Bound states of a waveguide dead end with one lead

· A ·
B C D
↓ · ·

A to D are unit squares. The arrow continues its row or column to infinity. With hard walls, bound the eigenvalues λₙ of −∇² below the continuum.

Bounds are rounded outwards (lower ones down, upper ones up). Gaps and binding energies come from the printed numbers.

The lead is 1 wide, so the continuum's edge is π² = 9.869604. Cutting off the lead and separating these pieces, with Neumann conditions on all sides that aren't entirely wall, can only lower any level that lies below the edge:

piece | size | hard on | levels/π²
A | 1×1 | left, right, top | too high: 1 + (1/2)² = 5/4
B | 1×1 | left, top | (1/2)² + (1/2)² = 1/2; too high: (1/2)² + (3/2)² = 5/2
C | 1×1 | bottom | 0 + (1/2)² = 1/4; too high: 1 + (1/2)² = 5/4
D | 1×1 | right, bottom, top | too high: (1/2)² + 1 = 5/4

With two values below 1, at most two levels lie there. Hard walls around BCD give 10/9, too high to show binding.

Cut each lead off. A hard wall at the cut raises the levels. A Robin wall with the coefficient κ = √(t − ε), where t is that lead's threshold, can only lower any level that lies below the energy ε. With ε at the edge, finite elements (Lehmann–Goerisch from below, Ritz from above) bracket the count:

lead kept, in widths | Robin levels ≥ | hard levels ≤ | count | time
0 | 7.206, 10.30 | 8.166, 13.93 | 1 | 0.2 s
1/2 | 7.657, 10.21 | 7.842, 11.65 | 1 | 0.2 s
3/2 | 7.742, 10.05 | 7.753, 10.62 | 1 | 0.3 s

Putting ε at the level gives the lower bound below, and trial tails that decay at the rate κ give the upper one. Binding is the edge minus the upper bound.

n | κ | lower | upper | binding/edge | gap/binding
1 | 1.456 | 7.74758 | 7.74773 | 21.5% | 0.0071%

So exactly one level lies below the edge. The maps give the trial probabilities in percent (uncertified).

n = 1, with 5% in the lead:
 · 11  ·
22 56  6